Which orbitals give the best lower bound from a few operators: one B–C σ bond and one C–C π bond of vinylborane with its H4–C1–C2–B dihedral at 20°

Vinylborane (C₂H₅B, SMILES C=CB, with its heavy atoms numbered from the left), turned about its C1–C2 bond so that the dihedral H4–C1–C2–B is 20° (from 0°). Bond lengths in Å: C1–C2 1.33; C2–B 1.54. We keep 4 electrons in 4 localized RHF/6-31G* orbitals, and freeze the other 18. Filled in the mean field: 1 = σ(C2–B), 2 = π(C1–C2). Empty: 3 = π*(C1–C2), 4 = σ*(C2–B).

Let a_p and b_p remove an up and a down electron from orbital p, and E_pq = a_p†a_q + b_p†b_q. Then H = Σ h_pq E_pq + ½ Σ (pq|rs) (E_pq E_rs − δ_qr E_ps) is defined by these rounded integrals, with h_pq = h_qp and (pq|rs) = (qp|rs) = (rs|pq). Any others are set to zero. That can drop small repulsion integrals, apart from their mean field, which we add to h. With that and the rounding, this H is only a model of the active space. Energies are in millihartree.
h11 = −2098, h22 = −1566, h33 = −1284, h44 = −1080, h12 = −21, h13 = 9, h14 = −187, h23 = 217, h24 = −2, h34 = −18
(11|11) = 683, (11|22) = 390, (11|33) = 399, (11|44) = 591, (22|22) = 431, (22|33) = 452, (22|44) = 362, (33|33) = 507, (33|44) = 371, (44|44) = 562
(12|12) = 27, (13|13) = 26, (14|14) = 128, (23|23) = 129, (24|24) = 12, (34|34) = 16
(11|13) = −6, (11|14) = 58, (11|23) = −115, (11|34) = −3, (22|12) = 2, (22|13) = −2, (22|14) = 69, (22|23) = −13, (22|24) = 2, (22|34) = −2, (33|12) = 2, (33|14) = 89, (33|23) = 5, (33|24) = 2, (33|34) = −2, (44|12) = 2, (44|13) = −5, (44|14) = 37, (44|23) = −102, (44|34) = −3
(12|13) = −25, (12|24) = 9, (12|34) = −16, (13|23) = 2, (13|24) = −12, (13|34) = 18, (14|23) = −40, (14|34) = −2, (23|34) = 2, (24|34) = −12

E₀ is the lowest energy of this finite-basis H for 4 electrons with total spin 0. ⟨H⟩ is linear in the moments γ_pq = ⟨E_pq⟩ and Γ(pq|rs) = ⟨E_pq E_rs⟩ − δ_qr γ_ps, the spin-free one- and two-electron reduced density matrices (RDMs). As H is real, we can take the state to be real, with γ_pq = γ_qp and Γ(pq|rs) = Γ(rs|pq) = Γ(qp|sr). Minimizing ⟨H⟩ over all values of the moments that meet a chosen set of necessary conditions is a semidefinite program, and gives a lower bound (the variational 2-RDM method, or bootstrap).

Our operators are the excitations E_pq, the triplet excitations M_pq = √6 b_p†a_q, the singlet pairs S_pq = b_q a_p + b_p a_q, the triplet pairs T_pq = √6 a_q a_p, the hole pairs S† and T†, and c_p = √2 a_p and c†. The square roots only clear fractions. Averaging a state over all directions of its spin leaves γ and Γ unchanged, so we always do so, for trial states too. Then γ and Γ determine the averages of our operators' products. Normal ordering gives
⟨E_pq†E_rs⟩ = δ_pr γ_qs + Γ(qp|rs)
⟨M_pq†M_rs⟩ = 3δ_pr γ_qs − Γ(qp|rs) − 2Γ(qs|rp)
⟨S_pq†S_rs⟩ = Γ(pr|qs) + Γ(ps|qr)

The N-representability conditions that we impose are:
- Sum rules, two for the number of electrons and one for the total spin: Σ γ_pp = 4, Σ_r Γ(pq|rr) = 3γ_pq and Σ_r Γ(pr|rq) = 0.
- Box bounds: 0 ≤ γ_pp ≤ 2, 0 ≤ Γ(pp|qq) ≤ 4, and any other γ is within ±1 and Γ within ±2.
- ⟨A†A⟩ ≥ 0 for each single operator A above.
- The square O†O has ⟨O†O⟩ ≥ 0 for every real combination O of the operators in a chosen basis, so that their moment matrix ⟨A†B⟩ is positive semidefinite. It has a block for each type of operator, and the constant 1 counts as type E. Complete blocks give the P (S, T), Q (S†, T†) and G (E, M) conditions.

This H is small enough to diagonalize, so we do that first. To make a trial state, we take the main kets of the exact lowest state, and optimize and round their amplitudes. This trial state, which we don't normalize, gives an upper bound. In its kets, pq creates the singlet pair a_p†b_q† + a_q†b_p†, and pp creates a_p†b_p†.
ψ = 200|11 22⟩ − 36|11 33⟩ − 14|22 44⟩ − 3|12 34⟩ − 3|22 33⟩ + 3|33 44⟩ + 2|14 23⟩
Its energy is U ≈ −4743.387, and its correlation energy, counted from its first ket, is 35. The orbitals hold 1.99, 1.94, 0.07 and 0.01 electrons, each rounded separately. By the gap we mean U minus the lower bound, and by a gain or loss a rise or fall of the lower bound. We also solve with complete blocks beforehand, and use that bound and E₀ to judge our progress and decide when to stop.

We start with these operators in the basis:
Complete blocks: S†, T†
The bound is then −4839.4.

A complete block is the same condition in any orbitals, but a few operators are not, and nor are the box bounds. We add up to 12 operators in these orbitals, and then start again in atom-centred orbitals that span the same space. To set that budget, we made a first run in each set of orbitals, not shown here. Each could go past 9 operators while its gap was still large, but had to stop once it had 21 or more. They added 12 and 13 respectively. We took the smallest number, but at least 9. At each step we look for single operators or small groups that would rule out the current minimizer, and shortlist them, mainly by cheap estimates that use ψ. We try each candidate by solving again, and keep the one that raises the bound most per operator. Those that we show or work through are picked afterwards: the winner, and a sample that favours large gains and violations. Choices are made before rounding, and ties or very near ties are broken arbitrarily. Gains, losses and computed bounds follow from the rounded gaps, so a very small gain or loss shows as zero. Moments, matrix entries, weights and other diagnostics are each rounded from unrounded values, so they can disagree in the last digits, or show as zero when small. Numbers are computed in floating point unless they are called proved. Proved bounds are rounded outwards, and the windows between them come from the printed numbers, as do percentages. By the minimizer we mean the optimal moments, taken near their analytic centre if they aren't unique.

The dual solution is a certificate: it writes ⟨H⟩ as the bound plus nonnegative terms, such as weighted squares. A term's slack is its value in ψ, so the slacks add up to the gap and show where the bound, or ψ, falls short. In a tight certificate, an operator's square can therefore have a large weight only if the operator nearly annihilates ψ. A certificate's split into squares isn't unique, so squares that we quote in different places can come from different splits. If a square averages to −v at the minimizer, forcing it up to zero should raise the bound by about kv²/2, where k is its stiffness. A new operator often gains more than that, since it allows other squares too. One extra solve gives the stiffness of every square: 1/k = gᵀ(∇²Φ)⁻¹g, where g is the gradient of that average with respect to the independent moments, and Φ = −μ Σ log det is the interior-point solver's barrier, summed over the blocks and scalar inequalities, at the central path's point with μ = gap/200. These estimates can be a poor guide, so we leave them out of a step's table, or its set of worked examples, if that has an estimate far above the gap.

Step 1. The gap is 96.0. We try 22 candidates, and show 13.
Terms with most slack, taking at most one from each block: the square of S24† − 0.48 S13† − 0.36 S34† + 0.35 S12† + … with weight 118 has 35; the square of T12† + 0.13 T23† + 0.13 T13† + 0.13 T34† + … with weight 109 has 9.
(a) The minimizer has Γ(24|43) = 0.24 (0.00 in ψ; coefficient −24 in ⟨H⟩, counting every term with this moment), Γ(23|44) = 0.23 (0.00 in ψ; coefficient −204 in ⟨H⟩), Γ(22|44) = 0.03, Γ(24|42) = 0.02, Γ(33|44) = 0.06 and Γ(34|43) = −0.02. For O = S24 − S34,
⟨O†O⟩ = [Γ(22|44) + Γ(24|42)] + [Γ(33|44) + Γ(34|43)] − 2[Γ(23|44) + Γ(24|43)] = 0.05 + 0.04 − 0.94 = −0.85, against 0.013 in ψ.
Adding S24 and S34 would give the enlarged matrix the lowest eigenvalue −0.42, whose eigenvector's square has stiffness 660, which suggests a gain of 58. They gain 34.1.
(b) The minimizer has Γ(23|44) = 0.23 (0.00 in ψ; coefficient −204 in ⟨H⟩) and Γ(24|43) = 0.24 (0.00 in ψ; coefficient −24 in ⟨H⟩). For A = M24 and B = M34,
⟨A†A⟩ = 3γ44 − 2Γ(22|44) − Γ(24|42) = 0.02
⟨A†B⟩ = −2Γ(23|44) − Γ(24|43) = −0.69, ⟨B†B⟩ = 3γ44 − 2Γ(33|44) − Γ(34|43) = 0
So O = A + B has ⟨O†O⟩ = −1.4, against 0.03 in ψ.
Adding M24 and M34 would give eigenvalue −0.68 and stiffness 240, so we expect 55. They gain 33.7.
(c) The minimizer has γ33 = 0.14, γ44 = 0.03, Γ(23|32) = 0.02 and Γ(44|44) = 0. For O = E44 − 0.8 E23,
⟨O†O⟩ = [γ44 + Γ(44|44)] + 0.64[γ33 + Γ(23|32)] − 1.6Γ(23|44) = 0.03 + 0.10 − 0.37 = −0.24, against 0.063 in ψ.
Adding E23 and E44 would give eigenvalue −0.14 and stiffness 2700, so we expect 26. They gain 15.8.
Gains from other candidates: E13 and E34 → 3.9; E24 and E34 → 27.8; E24 and E43 → 3.5; E34 and E43 → 23.6; M23 and M33 → 27.5; M23 and M44 → 28.2; M34 and M43 → 24.1; S11 and S44 → 3.4; S23 and S33 → 30.7; S33 and S44 → 24.1.
We keep S24 and S34. Since S24 takes an electron from the nearly empty σ*(C2–B), it nearly annihilates ψ, and its square averages to only 0.0095 there. The new certificate has S24 in the square of S24 − 0.71 S34, with weight 75, and its cross terms with S24 supply −107 of the coefficient −204 of Γ(23|44) in ⟨H⟩.

Step 2. The gap is 61.9. We try 22 candidates, and show 11.
(a) The minimizer has Γ(34|34) = −1.92 (0.00 in ψ; coefficient 16 in ⟨H⟩). For A = M34 and B = M43,
⟨A†A⟩ = 3γ44 − 2Γ(33|44) − Γ(34|43) = 0
⟨A†B⟩ = −3Γ(34|34) = 5.76, ⟨B†B⟩ = 3γ33 − 2Γ(33|44) − Γ(34|43) = 0.06
So O = A − B has ⟨O†O⟩ = −11, against 0.2 in ψ.
Adding M34 and M43 gains 22.6.
(b) The minimizer has Γ(33|34) = −0.86 (0.00 in ψ; coefficient −4 in ⟨H⟩), Γ(33|33) = 0.04, Γ(33|44) = 0.08 and Γ(34|43) = −0.03. For O = S33 + S34,
⟨O†O⟩ = 2Γ(33|33) + [Γ(33|44) + Γ(34|43)] + 4Γ(33|34) = 0.08 + 0.05 − 3.44 = −3.31, against 0.13 in ψ.
Adding S33 gains 0.8.
(c) The minimizer has Γ(14|44) = 0.14 (0.00 in ψ; coefficient 74 in ⟨H⟩), Γ(14|23) = 0.47 (0.07 in ψ; coefficient −80 in ⟨H⟩), γ22 = 1.94, γ44 = 0.04, Γ(14|41) = 0.01, Γ(23|32) = 0.00, Γ(23|44) = 0.01 and Γ(44|44) = 0.02. For O = E14 − 0.7 E44 − 0.2 E32,
⟨O†O⟩ = [γ44 + Γ(14|41)] + 0.49[γ44 + Γ(44|44)] + 0.04[γ22 + Γ(23|32)] − 1.4Γ(14|44) − 0.4Γ(14|23) + 0.28Γ(23|44) = 0.05 + 0.03 + 0.08 − 0.20 − 0.19 + 0.00 = −0.23, against 0.073 in ψ.
Adding E14, E32 and E44 gains 12.0.
Gains from other candidates: E33, E34 and E43 → 22.6; E34 and E43 → 22.2; M13 and M34 → 6.3; M33 and M34 → 0.6; M43 and M44 → 0.5; S13 → 5.8; S33 and S44 → 23.7; S44 → 0.6.
We keep S33 and S44. Since S33 takes an electron from the nearly empty π*(C1–C2), it nearly annihilates ψ, and its square averages to only 0.13 there. The new certificate has S33 in the square of S44 − 0.66 S34 + 0.46 S33 + 0.4 S24, with weight 6.6, and its cross terms with S33 supply 12 of the coefficient 16 of Γ(34|34) in ⟨H⟩.

Step 3. The gap is 38.2. We try 22 candidates, and show 11.
Terms with most slack: the square of T12† + 0.15 T34† + 0.07 T24† + 0.07 T23† + … with weight 95 has 10; the square of S11† − 0.79 S14† − 0.37 S23† − 0.31 S13† + … with weight 114 has 10.
(a) The minimizer has Γ(14|44) = 0.13 (0.00 in ψ; coefficient 74 in ⟨H⟩), Γ(11|44) = 0.01, Γ(14|41) = 0.00 and Γ(44|44) = 0.02. For O = S14 − 0.9 S44,
⟨O†O⟩ = [Γ(11|44) + Γ(14|41)] + 1.62Γ(44|44) − 3.6Γ(14|44) = 0.01 + 0.03 − 0.47 = −0.43, against 0.018 in ψ.
Adding S14 would give eigenvalue −0.24 and stiffness 200, so we expect 5.8. It gains 6.8.
(b) The minimizer has Γ(33|44) = 0.10 (0.00 in ψ). For A = M34 and B = M31,
⟨A†A⟩ = 3γ44 − 2Γ(33|44) − Γ(34|43) = 0
⟨A†B⟩ = 3γ14 − Γ(13|34) − 2Γ(14|33) = 0.47, ⟨B†B⟩ = 3γ11 − 2Γ(11|33) − Γ(13|31) = 5.70
So O = A − 0.1B has ⟨O†O⟩ = −0.037, against 0.087 in ψ.
Adding M31 and M34 would give eigenvalue −0.039 and stiffness 1200, so we expect 0.9. They gain 1.4.
Gains from other candidates: E13 and E43 → 1.9; E14, E23 and E32 → 8.9; E14 and E44 → 1.4; M13 and M34 → 1.1; M14 and M33 → 3.9; M14, M33 and M44 → 4.1; S11 → 2.4; S13 → 6.4; S23 → 0.8.
We keep S14, which takes a singlet pair from σ(C2–B) and σ*(C2–B).

Step 4. The gap is 31.4. We try 22 candidates, and show 8.
Slack in each block or other part of the certificate, leaving out any that rounds to zero: single operators 2.9, S 2.0, S† 12.6, T† 13.9.
add | lowest eigenvector of the enlarged matrix | eigenvalue −v | eigenvector's square in ψ | k | kv²/2 | gain
E14, E23, E32 | 0.8 E14 − 0.5 E23 − 0.3 E32 | −0.19 | 0.072 | 1000 | 18 | 13.6
E14, E23, E32, E41 | 0.7 E14 − 0.7 E23 − 0.3 E32 + 0.2 E41 | −0.33 | 0.10 | 380 | 21 | 21.1
E14, E23, E41 | 0.8 E23 − 0.6 E14 − 0.3 E41 | −0.15 | 0.14 | 870 | 10 | 8.5
M34, M43 | 0.8 M34 − 0.6 M43 | −0.10 | 0.091 | 190 | 1.0 | 0.8
S11 | 0.9 S44 + 0.4 S33 − 0.2 S34 + 0.1 S11 + … | −0.080 | 0.042 | 870 | 2.8 | 2.1
S11, S13 | 0.8 S44 − 0.5 S13 + 0.3 S33 − 0.2 S34 + … | −0.13 | 0.043 | 37 | 0.3 | 3.1
S22 | 0.8 S33 + 0.4 S44 + 0.2 S24 + 0.2 S22 + … | −0.087 | 0.0095 | 360 | 1.4 | 1.3
S23 | 0.7 S23 − 0.6 S44 + 0.4 S34 + 0.05 S14 + … | −0.092 | 0.0081 | 120 | 0.5 | 1.8
We keep E14, E23, E32 and E41. To see why E14 and E41 go together, note that E14|22 44⟩ = E41|11 22⟩. These kets have amplitudes −14 and 200 in ψ, so they cancel in E14 + 0.07 E41. Its square averages to 0.0024 in ψ, against 0.012 for E14 alone. The new certificate has E41 in the square of E14 − 0.22 E23 + 0.12 E41 − 0.1 E32, with weight 249, and its cross terms with E41 supply 60 of the coefficient 128 of Γ(14|14) in ⟨H⟩.

In tables, O combines the new operators, and perhaps some already in the basis, so that its square has a negative average at the minimizer.

Steps 5 to 7, showing only what we keep:
step | gap | add | O | ⟨O†O⟩ | in ψ | gain
5 | 10.27 | S11 | S44 + 0.1 S11 | −0.039 | 0.0035 | 2.46
6 | 7.81 | S23 | S23 − 0.9 S44 | −0.25 | 0.019 | 1.34
7 | 6.47 | S22 | S33 + 0.9 S44 + 0.2 S22 + 0.1 S11 | −0.067 | 0.0036 | 1.64

With 12 operators added, the bound is −4748.22 and the gap is 4.83.

The sum-of-squares certificate for the conditions that we chose, rounded to rational numbers and verified in exact arithmetic, proves E₀ ≥ −4748.22. These are some of its main squares:
weight | operator | slack
339 | E14 + 0.09 E41 − 0.08 E23 − 0.06 E32 | 0.26
160 | S11† − 0.14 S14† + 0.09 S44† − 0.08 S23† + … | 0.23
103 | E23 + 0.19 E32 − 0.04 E41 | 0.06
Note that S11†|22 44⟩ = S44†|11 22⟩. These kets have amplitudes −14 and 200 in ψ, so they cancel in S11† + 0.07 S44†. Its square averages to 0.00089 in ψ, against 0.021 for S11† alone.

With the trial state, we have proved −4748.22 ≤ E₀ ≤ −4743.38, a window of 4.84, or 14% of ψ's correlation energy. Our earlier diagonalization gave E₀ ≈ −4743.61, so the lower bound is off by 4.61 and the upper by 0.23.

Now take atom-centred orbitals. In terms of the first set of orbitals χ, they are:
1 = sp(C2→B) ≈ 0.77χ1 + 0.64χ4
2 = sp(B→C2) ≈ 0.64χ1 − 0.77χ4
3 = p(C1) ≈ 0.68χ2 + 0.73χ3
4 = p(C2) ≈ 0.73χ2 − 0.68χ3
The integrals are rounded afresh, so E₀ may change a little:
h11 = −1862, h22 = −1314, h33 = −1199, h44 = −1653, h12 = −469, h13 = −16, h14 = −9, h23 = 3, h24 = −23, h34 = −125
(11|11) = 839, (11|22) = 478, (11|33) = 314, (11|44) = 608, (22|22) = 631, (22|33) = 232, (22|44) = 368, (33|33) = 584, (33|44) = 331, (44|44) = 595
(12|12) = 16, (13|13) = 2, (14|14) = 68, (23|23) = 2, (24|24) = 10, (34|34) = 8
(11|12) = 12, (11|13) = −4, (11|14) = 5, (11|34) = −24, (22|12) = 31, (22|13) = −2, (22|14) = 5, (22|24) = 3, (33|14) = 2, (33|34) = −20, (44|14) = 6, (44|34) = −18
(12|34) = 2, (13|14) = −8, (14|23) = 4, (14|24) = 9, (23|24) = 3

As before, we first diagonalize H, solve with complete blocks, and make a trial state:
ψ = 50|11 34⟩ + 49|12 34⟩ + 36|12 44⟩ + 35|11 33⟩ + 35|11 44⟩ + 34|22 34⟩ + 29|12 33⟩ + 28|22 44⟩ + 19|22 33⟩ + 2|14 23⟩
Its energy is U ≈ −4742.558, and its correlation energy, counted from the determinant of its most occupied natural orbitals, is 35. The orbitals hold 1.16, 0.84, 0.95 and 1.05 electrons.

With the same starting basis, the bound is −4948.4.

Step 1. The gap is 205.8. We try 22 candidates, and show 9.
Slack by part: box bounds 29, single operators 85, S† 79, T† 13.
Terms with most slack: the square of S33† + 0.61 S22† − 0.55 S34† + 0.43 S11† + … with weight 19 has 48; the square of M13 with weight 42 has 48.
(a) The minimizer has Γ(33|34) = 0.94 (0.42 in ψ; coefficient −40 in ⟨H⟩), Γ(33|33) = 0, Γ(33|44) = 0.10 and Γ(34|43) = 0.10. For O = S33 − 0.9 S34,
⟨O†O⟩ = 2Γ(33|33) + 0.81[Γ(33|44) + Γ(34|43)] − 3.6Γ(33|34) = 0.00 + 0.16 − 3.38 = −3.22, against 0.10 in ψ.
Adding S33 and S34 would give eigenvalue −1.8 and stiffness 180, so we expect 292, except that a gain can't exceed the gap. They gain 136.1.
(b) The minimizer has Γ(12|22) = 0.93 (0.40 in ψ; coefficient 62 in ⟨H⟩), Γ(12|21) = 0.09 (0.55 in ψ; coefficient 16 in ⟨H⟩), γ11 = 1.02, γ12 = 1.00, γ22 = 0.98 and Γ(22|22) = 0. For O = E21 − E22,
⟨O†O⟩ = [γ11 + Γ(12|21)] + [γ22 + Γ(22|22)] − 2[γ12 + Γ(12|22)] = 1.11 + 0.98 − 3.86 = −1.77, against 0.10 in ψ.
Adding E21 and E22 would give eigenvalue −0.88 and stiffness 510, so we expect 197. They gain 102.2.
(c) The minimizer has Γ(12|33) = 0.53 (0.92 in ψ; coefficient 0 in ⟨H⟩), Γ(22|33) = 1.33 (0.76 in ψ), Γ(13|32) = −0.93 (−0.46 in ψ; coefficient 0 in ⟨H⟩), Γ(11|33) = 1.53, Γ(13|31) = −0.11 and Γ(23|32) = 0.01. For O = M31 − M32,
⟨O†O⟩ = [3γ11 − 2Γ(11|33) − Γ(13|31)] + [3γ22 − 2Γ(22|33) − Γ(23|32)] − 2[3γ12 − 2Γ(12|33) − Γ(13|32)] = 0.11 + 0.27 − 5.74 = −5.36, against 0.06 in ψ.
Adding M31 and M32 would give eigenvalue −2.7 and stiffness 84, so we expect 306, except that a gain can't exceed the gap. They gain 136.1.
Gains from other candidates: E33 and E34 → 103.2; M23 and M24 → 105.7; M31 and M42 → 80.0; M41 and M42 → 55.6; S11 and S12 → 65.0; S12 and S22 → 109.8.
We keep S33 and S34. The operator S34 − 1.1 S33 takes an electron from the antibonding combination of p(C2) and p(C1), φ4 − 1.1φ3 (where φ_p is orbital p), which holds only 0.07 electrons. So its square averages to only 0.13 in ψ, against 1.4 for S34 alone. The new certificate has S34 in the square of S33 − 0.73 S34, with weight 70.

Step 2. The gap is 69.7. We try 22 candidates, and show 6.
Terms with most slack: the square of S22† + 0.94 S11† + 0.88 S44† + 0.8 S12† + … with weight 18 has 31; the square of T23† + 0.9 T13† + 0.81 T14† + 0.61 T24† + … with weight 47 has 7.
The off-diagonal moments that lower the minimizer's energy most, relative to ψ, are Γ(14|14) = −0.24 (0.00 in ψ; coefficient 68 in ⟨H⟩), Γ(13|14) = 0.44 (0.00 in ψ; coefficient −16 in ⟨H⟩) and Γ(14|23) = −0.61 (0.00 in ψ; coefficient 8 in ⟨H⟩).
add | O | ⟨O†O⟩ | in ψ | gain
M23, M41, M42 | M42 − 0.8 M41 + 0.7 M23 | −3.8 | 0.86 | 23.6
S11 | S33 − 0.9 S34 + 0.8 S11 | −1.4 | 0.89 | 17.1
S12, S22 | S22 − 0.7 S12 − 0.7 S34 | −2.7 | 0.67 | 33.8
S13 | S33 + 0.9 S13 − 0.8 S34 | −1.6 | 0.52 | 1.4
S22 | S22 + 0.7 S33 − 0.7 S34 | −2.2 | 0.66 | 15.4
S23 | S23 − S33 + 0.9 S34 | −1.4 | 0.46 | 1.4
We keep S11, which takes a singlet pair from sp(C2→B). The new certificate has S11 in the square of S33 − 0.73 S34 + 0.11 S11, with weight 72.

Step 3. The gap is 52.6. We try 22 candidates, and show 9.
(a) The minimizer has Γ(22|22) = 0 (0.28 in ψ), Γ(11|11) = 0.59 and Γ(12|12) = 0.31. For O = S22 − 0.4 S11,
⟨O†O⟩ = 2Γ(22|22) + 0.32Γ(11|11) − 1.6Γ(12|12) = 0.00 + 0.19 − 0.50 = −0.31, against 0.10 in ψ.
Adding S22 would give eigenvalue −0.27 and stiffness 310, so we expect 11. It gains 15.9.
(b) The minimizer has Γ(22|34) = 0.56 (0.77 in ψ; coefficient 0 in ⟨H⟩), Γ(22|44) = 1.25 (0.91 in ψ), γ33 = 1.01, γ34 = 0.88, γ44 = 1.01, Γ(22|33) = 0.68, Γ(23|32) = −0.24, Γ(23|42) = −0.51 and Γ(24|42) = −0.29. For O = M24 − 0.8 M23,
⟨O†O⟩ = [3γ44 − 2Γ(22|44) − Γ(24|42)] + 0.64[3γ33 − 2Γ(22|33) − Γ(23|32)] − 1.6[3γ34 − 2Γ(22|34) − Γ(23|42)] = 0.82 + 1.22 − 3.25 = −1.21, against 0.27 in ψ.
Adding M23 and M24 would give eigenvalue −0.73 and stiffness 49, so we expect 13. They gain 10.7.
(c) The minimizer has Γ(23|43) = −0.24 (0.00 in ψ; coefficient 0 in ⟨H⟩), Γ(24|43) = 0.40 (0.00 in ψ; coefficient 0 in ⟨H⟩), Γ(23|44) = 0.26 (0.00 in ψ; coefficient 0 in ⟨H⟩), Γ(33|33) = 0.33, Γ(33|34) = 0.44, Γ(33|44) = 0.65 and Γ(34|43) = 0.59. For O = S33 − 0.8 S34 + 0.7 S24,
⟨O†O⟩ = 2Γ(33|33) + 0.64[Γ(33|44) + Γ(34|43)] + 0.49[Γ(22|44) + Γ(24|42)] − 3.2Γ(33|34) + 2.8Γ(23|43) − 1.12[Γ(23|44) + Γ(24|43)] = 0.66 + 0.79 + 0.47 − 1.41 − 0.67 − 0.74 = −0.90, against 0.28 in ψ.
Adding S24 would give eigenvalue −0.44 and stiffness 6.8, so we expect 0.7. It gains 1.0.
Gains from other candidates: E21 and E22 → 12.6; E21, E22 and E44 → 18.0; E22 and E44 → 5.5; M31 and M42 → 7.7; S13 → 1.0; S44 → 12.2.
We keep S22, which takes a singlet pair from sp(B→C2). Note that S22|22 34⟩ = S11|11 34⟩. These kets have amplitudes 34 and 50 in ψ, so they cancel in S22 − 0.68 S11. Its square averages to 0.0067 in ψ, against 0.57 for S22 alone. The new certificate has S22 in the square of S22 − 0.62 S11 + …, with weight 76.

Step 4. The gap is 36.7. We try 22 candidates, and show 6.
Terms with most slack: the square of S12† + 0.95 S11† + 0.64 S22† + 0.59 S44† + … with weight 52 has 9; the square of T23† + 0.83 T13† + 0.78 T14† + 0.57 T24† + … with weight 41 has 9; the square of S33 − 0.66 S34 + 0.63 S22 − 0.28 S11 with weight 55 has 1.9.
Off the diagonal, the energy is lowered most by Γ(14|14) = −0.08 (0.00 in ψ; coefficient 68 in ⟨H⟩), Γ(34|44) = 0.61 (0.50 in ψ; coefficient −36 in ⟨H⟩) and Γ(14|22) = −0.30 (0.00 in ψ; coefficient 10 in ⟨H⟩).
add | eigenvector | −v | in ψ | k | kv²/2 | gain
E22, E43, E44 | 0.8 E44 − 0.5 E22 − 0.4 E43 | −0.33 | 0.10 | 77 | 4.2 | 4.8
M13, M22, M24 | 0.7 M13 + 0.6 M24 + 0.4 M22 | −0.71 | 0.36 | 9.2 | 2.3 | 3.3
M22, M41, M42 | 0.7 M42 − 0.5 M41 + 0.4 M22 | −1.0 | 0.25 | 8.6 | 4.3 | 4.1
S23 | 0.7 S23 − 0.5 S33 + 0.4 S34 + 0.3 S22 + … | −0.53 | 0.21 | 12 | 1.7 | 1.4
S24 | 0.6 S33 + 0.6 S24 − 0.5 S34 − 0.3 S22 + … | −0.57 | 0.21 | 6.6 | 1.1 | 1.3
S44 | 0.7 S44 − 0.6 S34 + 0.2 S22 + 0.2 S33 + … | −0.50 | 0.050 | 34 | 4.3 | 5.2
We keep S44, which takes a singlet pair from p(C2). The operator S44 − 1.1 S34 takes an electron from the antibonding combination of p(C2) and p(C1), φ4 − 1.1φ3, which holds only 0.07 electrons. So its square averages to only 0.17 in ψ, against 0.75 for S44 alone. The new certificate has S44 in the square of S22 + 0.57 S33 − 0.56 S34 + 0.31 S44 + …, with weight 38, and its cross terms with S44 supply −27 of the coefficient −36 of Γ(34|44) in ⟨H⟩.

Step 5. The gap is 31.5. We try 22 candidates.
As a check, we then solve for each operator not yet in block S, with these gains: S12 → 1.1; S13 → 2.2; S14 → 2.1; S23 → 2.2; S24 → 2.0.
The best of these is also the best of our candidates. We keep S23, which takes a singlet pair from sp(B→C2) and p(C1). The new certificate has S23 in the square of S33 + 0.81 S22 − 0.76 S34 − 0.05 S23 + …, with weight 35.

Step 6. The gap is 29.31. We try 22 candidates, and show 8.
Slack by part: S 2.3, S† 13.1, T† 13.9.
add | eigenvector | −v | in ψ | k | kv²/2 | gain
E11, E12, E22, E44 | 0.6 E12 − 0.5 E44 + 0.5 E22 − 0.4 E11 | −0.15 | 0.10 | 820 | 9.2 | 12.07
E22, E43, E44 | 0.8 E44 − 0.5 E22 − 0.4 E43 | −0.074 | 0.10 | 580 | 1.6 | 1.52
M11, M22, M33, M44 | 0.5 M11 − 0.5 M33 − 0.5 M44 + 0.5 M22 | −0.16 | 0.004 | 140 | 1.8 | 2.06
M12, M21 | 0.8 M12 + 0.5 M21 | −0.077 | 0.010 | 630 | 1.9 | 2.06
M12, M22 | 0.9 M12 + 0.5 M22 | −0.028 | 0.028 | 2100 | 0.82 | 0.85
M34, M44 | 0.8 M34 + 0.6 M44 | −0.064 | 0.0045 | 950 | 1.9 | 1.76
S12 | 0.5 S34 + 0.5 S12 − 0.4 S33 − 0.4 S11 + … | −0.16 | 0.011 | 61 | 0.78 | 1.02
S13 | 0.7 S23 − 0.5 S13 − 0.3 S33 + 0.3 S34 + … | −0.047 | 0.0067 | 160 | 0.18 | 1.59
We keep E11, E12, E22 and E44. The operator E11 − 1.2 E12 takes an electron from the antibonding combination of sp(C2→B) and sp(B→C2), φ1 − 1.2φ2, which holds only 0.012 electrons. So its square averages to only 0.043 in ψ, against 1.8 for E11 alone. The new certificate has E11 in the square of E12 − 0.71 E11 − 0.55 E44 + 0.52 E22, with weight 67.

Steps 7 and 8, showing only what we keep:
step | gap | add | O | ⟨O†O⟩ | in ψ | gain
7 | 17.24 | E21 | E22 + 0.7 E12 − 0.6 E11 − 0.5 E21 − 0.4 E44 | −0.075 | 0.053 | 8.00
8 | 9.24 | S13 | S23 − 0.8 S13 | −0.078 | 0.0074 | 1.49

With 12 operators added, the bound is −4750.31 and the gap is 7.75.

The sum-of-squares certificate for the conditions that we chose, rounded to rational numbers and verified in exact arithmetic, proves E₀ ≥ −4750.32. These are some of its main squares:
weight | operator | slack
147 | S12† + 0.66 S11† + 0.55 S22† + 0.03 S44† + … | 0.4
124 | E22 + 0.84 E12 − 0.71 E11 − 0.59 E21 + … | 0.9
104 | S33 − 0.65 S34 + 0.14 S11 − 0.09 S22 + … | 1.1

With the trial state, we have proved −4750.32 ≤ E₀ ≤ −4742.55, a window of 7.77, or 22% of ψ's correlation energy. Our earlier diagonalization gave E₀ ≈ −4743.14, so the lower bound is off by 7.18 and the upper by 0.59.

Each set of orbitals has its own trial state, and complete blocks would leave them gaps of 1.493 and 1.884. So to compare them, we give how far each gap is above that:
operators added, at most | localized orbitals | atom-centred orbitals
0 | 94.5 | 203.9
2 | 60.4 | 67.8
5 | 29.9 | 29.6
7 | 29.9 | 27.43
10 | 6.32 | 15.36
12 | 3.34 | 5.87